Bounds on ground-state properties from bounds on energies

Example 1: methyllithium with its C–H5 bond stretched to 1.30 Å, in 3-21G

Methyllithium (CH₃Li, SMILES [Li]C), with its C–H5 bond stretched from 1.09 to 1.30 Å. Its nuclei are fixed at these points, in Å:
Li 0.031 −1.553 0
C −0.027 0.363 0
H3 −0.542 0.783 −0.87
H4 −0.542 0.783 0.87
H5 1.15 0.916 0
We keep 8 electrons in 22 localized RHF/3-21G orbitals, and freeze 4 core electrons. Filled in Hartree–Fock: 1 = σ(Li–C), 2 = σ(C–H3), 3 = σ(C–H4), 4 = σ(C–H5). Empty: 5 = sp(Li), 6 = pz(Li), 7 = p(Li), 8 = σ*(Li–C), 9 = σ*(C–H3), 10 = σ*(C–H4), 11 = σ*(C–H5). Outer (empty, and beyond the valence shells): 12–15 = s, px, py, pz on Li; 16–19 = s, px, py, pz on C; 20 = s on H3; 21 = s on H4; 22 = s on H5.

H is the Hamiltonian in these orbitals, defined by its integrals rounded to doubles, and E₀ is its lowest singlet energy, in this finite basis and not the continuum. Energies are in millihartree, measured from the Hartree–Fock energy, rounded to −46.73411 hartree. Hartree–Fock means the solution that our iterations reach, which need not be the lowest. Bounds are proved, rounding errors included, and other numbers are only computed. The bounds are rounded outwards, and the windows between them come from the printed numbers. A solve can stop short of its optimum, usually by under 0.1 millihartree, so two solves of the same program can differ slightly.

A lower bound L comes from a semidefinite program that writes H − L as a sum of squares, plus terms that vanish at this electron number and spin. The P, Q and G conditions supply the squares O†O in which O is a sum of terms a_p a_q (P), of terms a†_p a†_q (Q), or of terms a†_p a_q and a constant (G). The T2′ condition supplies (C + u)†(C + u) + (C + v)(C + v)†, whose three-body parts cancel. Here C is a sum of cubic terms a†_p a_q a_r, and u and v are sums of single annihilators. We use the doublet part of T2′, in which C has spin ½ and is a sum of terms E_pq a_r, where E_pq = a†_p↑ a_q↑ + a†_p↓ a_q↓. The dual program minimizes the energy over one- and two-electron density matrices that give the vanishing terms a zero mean and no allowed square a negative one. No real state need have these relaxed density matrices.

An upper bound comes from a trial state, for which we try two or more choices of orbitals and starting point, suggested by a rough solve with T2′, and keep the most promising. Apart from the bound, we compute the state's second-order perturbation correction, from a random sample of its terms if there are too many to sum. After the rough solve, each solve starts near the trial state's density matrices or from an earlier solution, so a relaxed value that hardly affects the lower bound can stay too close to the trial state's.

A selected-CI trial state of about 1 million determinants in natural orbitals gives E₀ ≤ −124.11, and second-order perturbation theory would lower its energy by 0.01. P, Q and G give E₀ ≥ −149.35, so the window between the bounds is 25.24 wide. Adding T2′ gives E₀ ≥ −124.73, a window of 0.62.

To bound the mean of an observable A, let E(λ) be the lowest singlet energy of H + λ(A − m), where m is the trial state's mean, rounded. Every lowest singlet of H has E(λ) ≤ E₀ + λ(⟨A⟩ − m), and E₀ ≤ U = −124.11. So a lower bound L on E(λ) gives ⟨A⟩ ≥ m − (U − L)/λ if λ > 0, and ⟨A⟩ ≤ m + (U − L)/|λ| if λ < 0.

If the window is W at λ = 0 and L falls by χλ²/2, the best |λ| is √(2W/χ), which bounds ⟨A⟩ to within √(2Wχ). We estimate χ as 2σ²/Δ, where σ² is the squared norm of (A − m)ψ and Δ is its mean excitation energy, both within the determinants of the trial state ψ. Each solve also gives the relaxed mean of A, and so that of H itself, which is L − λ(relaxed mean of A − m). At the best λ this equals U. So we raise |λ| if it lies below U, and lower |λ| if it lies above. For each sign we stop when it is near U, when the relaxed mean of A is nearly at the end of its range, or after four tries.

Observable 1 is the number of electrons in the outer orbitals. Its mean is 0.000 in Hartree–Fock and m = 0.030 in the trial state. The relaxed density matrices give 0.039 with P, Q and G, and 0.031 with T2′. Here σ² = 0.043 and Δ = 2300, so χ ≈ 3.7×10⁻⁵.

With P, Q and G, W ≈ 25, so we start at |λ| = 1200 and expect ±0.043.
λ | relaxed mean of A | E(λ) ≥ | ⟨A⟩ | relaxed mean of H − U
1200 | 0.011 | −161.46 | ≥ m − 37.35/1200 ≥ −0.002 | −15
1900 | 0.007 | −176.48 | ≥ m − 52.37/1900 ≥ 0.002 | −9
2400 | 0.005 | −188.49 | ≥ m − 64.38/2400 ≥ 0.003 | −4
−1200 | 5.142 | −2878.13 | ≤ m + 2754.02/1200 ≤ 2.326 | 3380
−120 | 0.049 | −150.97 | ≤ m + 26.86/120 ≤ 0.254 | −25
−320 | 1.046 | −212.93 | ≤ m + 88.82/320 ≤ 0.308 | 236
−220 | 0.075 | −153.83 | ≤ m + 29.72/220 ≤ 0.166 | −20
So 0.003 ≤ ⟨A⟩ ≤ 0.166.

With T2′, W ≈ 0.62, so we start at |λ| = 180 and expect ±0.0068.
λ | relaxed mean of A | E(λ) ≥ | ⟨A⟩ | relaxed mean of H − U
180 | 0.0237 | −125.31 | ≥ m − 1.20/180 ≥ 0.023 | −0.07
−180 | 0.0433 | −125.80 | ≤ m + 1.69/180 ≤ 0.040 | 0.70
−120 | 0.0378 | −125.20 | ≤ m + 1.09/120 ≤ 0.040 | −0.15
−130 | 0.0383 | −125.27 | ≤ m + 1.16/130 ≤ 0.039 | −0.08
So 0.023 ≤ ⟨A⟩ ≤ 0.039.

Observable 2 is the dipole moment along x, in atomic units, with the nuclei and any core included. Its mean is −0.086 in Hartree–Fock and m = −0.066 in the trial state. The relaxed density matrices give −0.061 with P, Q and G, and −0.065 with T2′. Here σ² = 5.3 and Δ = 510, so χ ≈ 0.021.

With P, Q and G, W ≈ 25, so we start at |λ| = 49 and expect ±1.0.
λ | relaxed mean of A | E(λ) ≥ | ⟨A⟩ | relaxed mean of H − U
49 | −3.100 | −205.24 | ≥ m − 81.13/49 ≥ −1.722 | 68
24 | −0.959 | −159.28 | ≥ m − 35.17/24 ≥ −1.532 | −14
31 | −1.371 | −166.94 | ≥ m − 42.83/31 ≥ −1.448 | −2
−49 | 3.145 | −210.50 | ≤ m + 86.39/49 ≤ 1.698 | 71
−23 | 0.851 | −159.04 | ≤ m + 34.93/23 ≤ 1.453 | −14
−30 | 1.312 | −167.03 | ≤ m + 42.92/30 ≤ 1.365 | −2
So −1.448 ≤ ⟨A⟩ ≤ 1.365.

With T2′, W ≈ 0.62, so we start at |λ| = 7.7 and expect ±0.16.
λ | relaxed mean of A | E(λ) ≥ | ⟨A⟩ | relaxed mean of H − U
7.7 | −0.306 | −125.64 | ≥ m − 1.53/7.7 ≥ −0.265 | 0.32
6.1 | −0.257 | −125.30 | ≥ m − 1.19/6.1 ≥ −0.262 | −0.02
−7.7 | 0.178 | −125.66 | ≤ m + 1.55/7.7 ≤ 0.136 | 0.33
−6.1 | 0.129 | −125.32 | ≤ m + 1.21/6.1 ≤ 0.133 | −0.02
So −0.262 ≤ ⟨A⟩ ≤ 0.133.

Observable 3 is the ionic weight, the sum of n↑n↓ over the orbitals (σ(Li–C) ± σ*(Li–C))/√2, which lie mostly at the bond's two ends. Its mean is 0.500 in Hartree–Fock and m = 0.434 in the trial state. The relaxed density matrices give 0.415 with P, Q and G, and 0.433 with T2′. Here σ² = 0.24 and Δ = 880, so χ ≈ 5.5×10⁻⁴.

With P, Q and G, W ≈ 25, so we start at |λ| = 300 and expect ±0.17.
λ | relaxed mean of A | E(λ) ≥ | ⟨A⟩ | relaxed mean of H − U
300 | 0.170 | −192.48 | ≥ m − 68.37/300 ≥ 0.206 | 11
250 | 0.211 | −180.33 | ≥ m − 56.22/250 ≥ 0.209 | 0
−300 | 0.684 | −188.81 | ≤ m + 64.70/300 ≤ 0.650 | 10
−250 | 0.650 | −177.18 | ≤ m + 53.07/250 ≤ 0.647 | 1
So 0.209 ≤ ⟨A⟩ ≤ 0.647.

With T2′, W ≈ 0.62, so we start at |λ| = 47 and expect ±0.026.
λ | relaxed mean of A | E(λ) ≥ | ⟨A⟩ | relaxed mean of H − U
47 | 0.397 | −125.64 | ≥ m − 1.53/47 ≥ 0.401 | 0.21
40 | 0.402 | −125.39 | ≥ m − 1.28/40 ≥ 0.402 | 0.00
−47 | 0.470 | −125.55 | ≤ m + 1.44/47 ≤ 0.465 | 0.25
−39 | 0.464 | −125.29 | ≤ m + 1.18/39 ≤ 0.465 | −0.01
So 0.402 ≤ ⟨A⟩ ≤ 0.465.

Observable 4 is the product S·S′ of the spins in the orbitals (σ(Li–C) ± σ*(Li–C))/√2, which lie mostly at the bond's two ends. Its mean is −0.375 in Hartree–Fock and m = −0.406 in the trial state. The relaxed density matrices give −0.407 with P, Q and G, and −0.406 with T2′. Here σ² = 0.14 and Δ = 880, so χ ≈ 3.2×10⁻⁴.

With P, Q and G, W ≈ 25, so we start at |λ| = 400 and expect ±0.13.
λ | relaxed mean of A | E(λ) ≥ | ⟨A⟩ | relaxed mean of H − U
400 | −0.561 | −184.44 | ≥ m − 60.33/400 ≥ −0.557 | 2
−400 | −0.013 | −217.53 | ≤ m + 93.42/400 ≤ −0.172 | 64
−200 | −0.277 | −162.13 | ≤ m + 38.02/200 ≤ −0.215 | −12
−250 | −0.219 | −169.98 | ≤ m + 45.87/250 ≤ −0.222 | 1
So −0.557 ≤ ⟨A⟩ ≤ −0.222.

With T2′, W ≈ 0.62, so we start at |λ| = 62 and expect ±0.020.
λ | relaxed mean of A | E(λ) ≥ | ⟨A⟩ | relaxed mean of H − U
62 | −0.432 | −125.52 | ≥ m − 1.41/62 ≥ −0.429 | 0.20
54 | −0.428 | −125.33 | ≥ m − 1.22/54 ≥ −0.429 | −0.03
−62 | −0.378 | −125.61 | ≤ m + 1.50/62 ≤ −0.381 | 0.24
−52 | −0.383 | −125.35 | ≤ m + 1.24/52 ≤ −0.382 | −0.04
So −0.429 ≤ ⟨A⟩ ≤ −0.382.

Observable 5 is the net charge of H5, from intrinsic atomic orbitals (built on a minimal ANO-RCC basis, with the valence p shell on Li), with any outer orbital counted on its own atom. Its mean is 0.022 in Hartree–Fock and m = 0.036 in the trial state. The relaxed density matrices give 0.038 with P, Q and G, and 0.037 with T2′. Here σ² = 0.39 and Δ = 770, so χ ≈ 0.0010.

With P, Q and G, W ≈ 25, so we start at |λ| = 220 and expect ±0.22.
λ | relaxed mean of A | E(λ) ≥ | ⟨A⟩ | relaxed mean of H − U
220 | −0.247 | −180.15 | ≥ m − 56.04/220 ≥ −0.219 | 6
190 | −0.208 | −172.26 | ≥ m − 48.15/190 ≥ −0.218 | −2
−220 | 0.310 | −179.93 | ≤ m + 55.82/220 ≤ 0.290 | 4
So −0.218 ≤ ⟨A⟩ ≤ 0.290.

With T2′, W ≈ 0.62, so we start at |λ| = 35 and expect ±0.035.
λ | relaxed mean of A | E(λ) ≥ | ⟨A⟩ | relaxed mean of H − U
35 | −0.008 | −125.49 | ≥ m − 1.38/35 ≥ −0.004 | 0.16
31 | −0.003 | −125.33 | ≥ m − 1.22/31 ≥ −0.004 | −0.01
−35 | 0.081 | −125.54 | ≤ m + 1.43/35 ≤ 0.077 | 0.14
−31 | 0.076 | −125.37 | ≤ m + 1.26/31 ≤ 0.077 | −0.02
So −0.004 ≤ ⟨A⟩ ≤ 0.077.

Observable 6 is the kinetic energy of the electrons that aren't frozen, in hartree. Its mean is 7.634 in Hartree–Fock and m = 7.834 in the trial state. The relaxed density matrices give 7.873 with P, Q and G, and 7.836 with T2′. Here σ² = 6.8 and Δ = 1600, so χ ≈ 0.0085.

With P, Q and G, W ≈ 25, so we start at |λ| = 77 and expect ±0.65.
λ | relaxed mean of A | E(λ) ≥ | ⟨A⟩ | relaxed mean of H − U
77 | 7.178 | −173.81 | ≥ m − 49.70/77 ≥ 7.188 | 1
−77 | 8.685 | −182.77 | ≤ m + 58.66/77 ≤ 8.596 | 7
−67 | 8.573 | −174.83 | ≤ m + 50.72/67 ≤ 8.592 | −1
So 7.188 ≤ ⟨A⟩ ≤ 8.592.

With T2′, W ≈ 0.62, so we start at |λ| = 12 and expect ±0.10.
λ | relaxed mean of A | E(λ) ≥ | ⟨A⟩ | relaxed mean of H − U
12 | 7.722 | −125.40 | ≥ m − 1.29/12 ≥ 7.726 | 0.05
−12 | 7.953 | −125.46 | ≤ m + 1.35/12 ≤ 7.947 | 0.08
So 7.726 ≤ ⟨A⟩ ≤ 7.947.

Example 2: methylsodium, in cc-pVDZ

The definitions and methods carry over from above, with every symbol now referring to this example.

Methylsodium (CH₃Na, SMILES [Na]C). Its nuclei are fixed at these points, in Å:
Na 0 1.108 0
C 0 −1.218 0
H3 0.505 −1.628 −0.874
H4 −1.009 −1.628 0
H5 0.505 −1.628 0.874
We keep 8 electrons in 41 localized RHF/cc-pVDZ orbitals, and freeze 12 core electrons. Filled in Hartree–Fock: 1 = σ(Na–C), 2 = σ(C–H3), 3 = σ(C–H4), 4 = σ(C–H5). Empty: 5 = sp(Na), 6 = px(Na), 7 = pz(Na), 8 = σ*(Na–C), 9 = σ*(C–H3), 10 = σ*(C–H4), 11 = σ*(C–H5). Outer (empty, and beyond the valence shells): 12–20 = s, px, py, pz, dxy, dyz, dz², dxz, dx²−y² on Na; 21–29 = s, px, py, pz, dxy, dyz, dz², dxz, dx²−y² on C; 30–33 = s, px, py, pz on H3; 34–37 = s, px, py, pz on H4; 38–41 = s, px, py, pz on H5.

Energies are in millihartree, measured from the Hartree–Fock energy, rounded to −201.41646 hartree.

A selected-CI trial state of about 1.1 million determinants in natural orbitals gives E₀ ≤ −194.76, and second-order perturbation theory would lower its energy by 0.66. P, Q and G give E₀ ≥ −229.31, so the window between the bounds is 34.55 wide. Adding T2′ gives E₀ ≥ −196.42, a window of 1.66.

Every lowest singlet of H has E(λ) ≤ E₀ + λ(⟨A⟩ − m), and E₀ ≤ U = −194.76.

Observable 1 is the product S·S′ of the spins in the orbitals (σ(Na–C) ± σ*(Na–C))/√2, which lie mostly at the bond's two ends. Its mean is −0.375 in Hartree–Fock and m = −0.437 in the trial state. The relaxed density matrices give −0.442 with P, Q and G, and −0.437 with T2′. Here σ² = 0.14 and Δ = 730, so χ ≈ 3.8×10⁻⁴.

With P, Q and G, W ≈ 35, so we start at |λ| = 430 and expect ±0.16.
λ | relaxed mean of A | E(λ) ≥ | ⟨A⟩ | relaxed mean of H − U
430 | −0.623 | −277.96 | ≥ m − 83.20/430 ≥ −0.631 | −3
−430 | 0.015 | −332.77 | ≤ m + 138.01/430 ≤ −0.116 | 56
−250 | −0.146 | −259.45 | ≤ m + 64.69/250 ≤ −0.178 | 8
So −0.631 ≤ ⟨A⟩ ≤ −0.178.

With T2′, W ≈ 1.7, so we start at |λ| = 95 and expect ±0.036.
λ | relaxed mean of A | E(λ) ≥ | ⟨A⟩ | relaxed mean of H − U
95 | −0.489 | −198.94 | ≥ m − 4.18/95 ≥ −0.481 | 0.8
78 | −0.480 | −198.13 | ≥ m − 3.37/78 ≥ −0.481 | 0.0
−95 | −0.374 | −199.29 | ≤ m + 4.53/95 ≤ −0.389 | 1.5
−68 | −0.394 | −197.84 | ≤ m + 3.08/68 ≤ −0.391 | −0.2
So −0.481 ≤ ⟨A⟩ ≤ −0.391.

Observable 2 is the probability n↑n↓ that σ(Na–C) holds two electrons. Its mean is 1.000 in Hartree–Fock and m = 0.944 in the trial state. The relaxed density matrices give 0.914 with P, Q and G, and 0.942 with T2′. Here σ² = 0.053 and Δ = 1300, so χ ≈ 8.2×10⁻⁵.

With P, Q and G, W ≈ 35, so we start at |λ| = 920 and expect ±0.076.
λ | relaxed mean of A | E(λ) ≥ | ⟨A⟩ | relaxed mean of H − U
920 | 0.006 | −994.76 | ≥ m − 800.00/920 ≥ 0.074 | 63
520 | 0.013 | −620.86 | ≥ m − 426.10/520 ≥ 0.124 | 58
310 | 0.024 | −426.33 | ≥ m − 231.57/310 ≥ 0.197 | 54
190 | 0.047 | −316.89 | ≥ m − 122.13/190 ≥ 0.301 | 48
−920 | 0.984 | −253.55 | ≤ m + 58.79/920 ≤ 1.008 | −22
−1600 | 0.989 | −282.95 | ≤ m + 88.19/1600 ≤ 1.000 | −16
−2200 | 0.992 | −310.99 | ≤ m + 116.23/2200 ≤ 0.997 | −11
−2700 | 0.993 | −335.32 | ≤ m + 140.56/2700 ≤ 0.997 | −8
So 0.301 ≤ ⟨A⟩ ≤ 0.997.

With T2′, W ≈ 1.7, so we start at |λ| = 200 and expect ±0.017.
λ | relaxed mean of A | E(λ) ≥ | ⟨A⟩ | relaxed mean of H − U
200 | 0.0462 | −284.02 | ≥ m − 89.26/200 ≥ 0.497 | 90.3
22 | 0.933 | −196.48 | ≥ m − 1.72/22 ≥ 0.865 | −1.5
48 | 0.910 | −197.03 | ≥ m − 2.27/48 ≥ 0.896 | −0.6
64 | 0.877 | −197.80 | ≥ m − 3.04/64 ≥ 0.896 | 1.2
−200 | 0.9652 | −198.94 | ≤ m + 4.18/200 ≤ 0.965 | 0.1
So 0.896 ≤ ⟨A⟩ ≤ 0.965.

Observable 3 is the number of electrons in the orbitals that Hartree–Fock leaves empty. Its mean is 0.000 in Hartree–Fock and m = 0.205 in the trial state. The relaxed density matrices give 0.268 with P, Q and G, and 0.213 with T2′. Here σ² = 0.39 and Δ = 1900, so χ ≈ 4.1×10⁻⁴.

With P, Q and G, W ≈ 35, so we start at |λ| = 410 and expect ±0.17.
λ | relaxed mean of A | E(λ) ≥ | ⟨A⟩ | relaxed mean of H − U
410 | 0.106 | −247.86 | ≥ m − 53.10/410 ≥ 0.075 | −13
530 | 0.089 | −260.83 | ≥ m − 66.07/530 ≥ 0.080 | −5
−410 | 2.654 | −778.39 | ≤ m + 583.63/410 ≤ 1.629 | 420
−100 | 1.124 | −262.38 | ≤ m + 67.62/100 ≤ 0.882 | 24
−75 | 0.721 | −244.14 | ≤ m + 49.38/75 ≤ 0.864 | −11
−85 | 0.895 | −250.15 | ≤ m + 55.39/85 ≤ 0.857 | 3
So 0.080 ≤ ⟨A⟩ ≤ 0.857.

With T2′, W ≈ 1.7, so we start at |λ| = 91 and expect ±0.037.
λ | relaxed mean of A | E(λ) ≥ | ⟨A⟩ | relaxed mean of H − U
91 | 0.158 | −198.56 | ≥ m − 3.80/91 ≥ 0.163 | 0.5
−91 | 0.912 | −212.62 | ≤ m + 17.86/91 ≤ 0.402 | 46.5
−14 | 0.229 | −196.55 | ≤ m + 1.79/14 ≤ 0.333 | −1.5
−29 | 0.254 | −197.08 | ≤ m + 2.32/29 ≤ 0.285 | −0.9
−36 | 0.271 | −197.49 | ≤ m + 2.73/36 ≤ 0.281 | −0.4
So 0.163 ≤ ⟨A⟩ ≤ 0.281.

Observable 4 is the bond order, half the occupation of σ(Na–C) minus half that of σ*(Na–C). Its mean is 1.000 in Hartree–Fock and m = 0.937 in the trial state. The relaxed density matrices give 0.909 with P, Q and G, and 0.934 with T2′. Here σ² = 0.083 and Δ = 880, so χ ≈ 1.9×10⁻⁴.

With P, Q and G, W ≈ 35, so we start at |λ| = 610 and expect ±0.12.
λ | relaxed mean of A | E(λ) ≥ | ⟨A⟩ | relaxed mean of H − U
610 | −0.857 | −984.80 | ≥ m − 790.04/610 ≥ −0.359 | 304
170 | −0.084 | −300.69 | ≥ m − 105.93/170 ≥ 0.313 | 68
94 | 0.535 | −241.91 | ≥ m − 47.15/94 ≥ 0.435 | −9
110 | 0.342 | −249.82 | ≥ m − 55.06/110 ≥ 0.436 | 10
−610 | 0.978 | −243.91 | ≤ m + 49.15/610 ≤ 1.018 | −24
−1200 | 0.986 | −270.81 | ≤ m + 76.05/1200 ≤ 1.001 | −17
−1800 | 0.990 | −301.53 | ≤ m + 106.77/1800 ≤ 0.997 | −11
−2300 | 0.992 | −328.54 | ≤ m + 133.78/2300 ≤ 0.996 | −7
So 0.436 ≤ ⟨A⟩ ≤ 0.996.

With T2′, W ≈ 1.7, so we start at |λ| = 130 and expect ±0.025.
λ | relaxed mean of A | E(λ) ≥ | ⟨A⟩ | relaxed mean of H − U
130 | 0.141 | −224.19 | ≥ m − 29.43/130 ≥ 0.710 | 74.0
16 | 0.925 | −196.45 | ≥ m − 1.69/16 ≥ 0.831 | −1.5
35 | 0.905 | −196.86 | ≥ m − 2.10/35 ≥ 0.877 | −1.0
46 | 0.888 | −197.29 | ≥ m − 2.53/46 ≥ 0.882 | −0.3
−130 | 0.963 | −198.45 | ≤ m + 3.69/130 ≤ 0.966 | −0.3
−150 | 0.965 | −198.99 | ≤ m + 4.23/150 ≤ 0.966 | 0.0
So 0.882 ≤ ⟨A⟩ ≤ 0.966.

Observable 5 is the kinetic energy of the electrons that aren't frozen, in hartree. Its mean is 7.818 in Hartree–Fock and m = 8.015 in the trial state. The relaxed density matrices give 8.059 with P, Q and G, and 8.019 with T2′. Here σ² = 6.0 and Δ = 1700, so χ ≈ 0.0071.

With P, Q and G, W ≈ 35, so we start at |λ| = 99 and expect ±0.70.
λ | relaxed mean of A | E(λ) ≥ | ⟨A⟩ | relaxed mean of H − U
99 | 7.233 | −266.96 | ≥ m − 72.20/99 ≥ 7.285 | 5
−99 | 9.043 | −280.96 | ≤ m + 86.20/99 ≤ 8.886 | 16
−81 | 8.854 | −264.21 | ≤ m + 69.45/81 ≤ 8.873 | −1
So 7.285 ≤ ⟨A⟩ ≤ 8.873.

With T2′, W ≈ 1.7, so we start at |λ| = 22 and expect ±0.16.
λ | relaxed mean of A | E(λ) ≥ | ⟨A⟩ | relaxed mean of H − U
22 | 7.825 | −198.49 | ≥ m − 3.73/22 ≥ 7.845 | 0.4
−22 | 8.221 | −198.71 | ≤ m + 3.95/22 ≤ 8.195 | 0.6
−19 | 8.193 | −198.13 | ≤ m + 3.37/19 ≤ 8.193 | 0.0
So 7.845 ≤ ⟨A⟩ ≤ 8.193.

Observable 6 is the number of electrons in the outer orbitals. Its mean is 0.000 in Hartree–Fock and m = 0.076 in the trial state. The relaxed density matrices give 0.097 with P, Q and G, and 0.079 with T2′. Here σ² = 0.12 and Δ = 2600, so χ ≈ 9.2×10⁻⁵.

With P, Q and G, W ≈ 35, so we start at |λ| = 870 and expect ±0.080.
λ | relaxed mean of A | E(λ) ≥ | ⟨A⟩ | relaxed mean of H − U
870 | 0.036 | −245.36 | ≥ m − 50.60/870 ≥ 0.017 | −16
1200 | 0.027 | −260.13 | ≥ m − 65.37/1200 ≥ 0.021 | −7
1400 | 0.024 | −270.20 | ≥ m − 75.44/1400 ≥ 0.022 | −3
−870 | 4.579 | −1819.85 | ≤ m + 1625.09/870 ≤ 1.944 | 2293
−87 | 0.114 | −231.94 | ≤ m + 37.18/87 ≤ 0.504 | −34
−260 | 1.094 | −293.23 | ≤ m + 98.47/260 ≤ 0.455 | 166
−190 | 0.199 | −237.71 | ≤ m + 42.95/190 ≤ 0.303 | −20
So 0.022 ≤ ⟨A⟩ ≤ 0.303.

With T2′, W ≈ 1.7, so we start at |λ| = 190 and expect ±0.018.
λ | relaxed mean of A | E(λ) ≥ | ⟨A⟩ | relaxed mean of H − U
190 | 0.0601 | −197.79 | ≥ m − 3.03/190 ≥ 0.060 | 0.0
−190 | 0.1217 | −199.93 | ≤ m + 5.17/190 ≤ 0.104 | 3.5
−100 | 0.094 | −197.33 | ≤ m + 2.57/100 ≤ 0.102 | −0.8
−130 | 0.100 | −197.95 | ≤ m + 3.19/130 ≤ 0.101 | −0.1
So 0.060 ≤ ⟨A⟩ ≤ 0.101.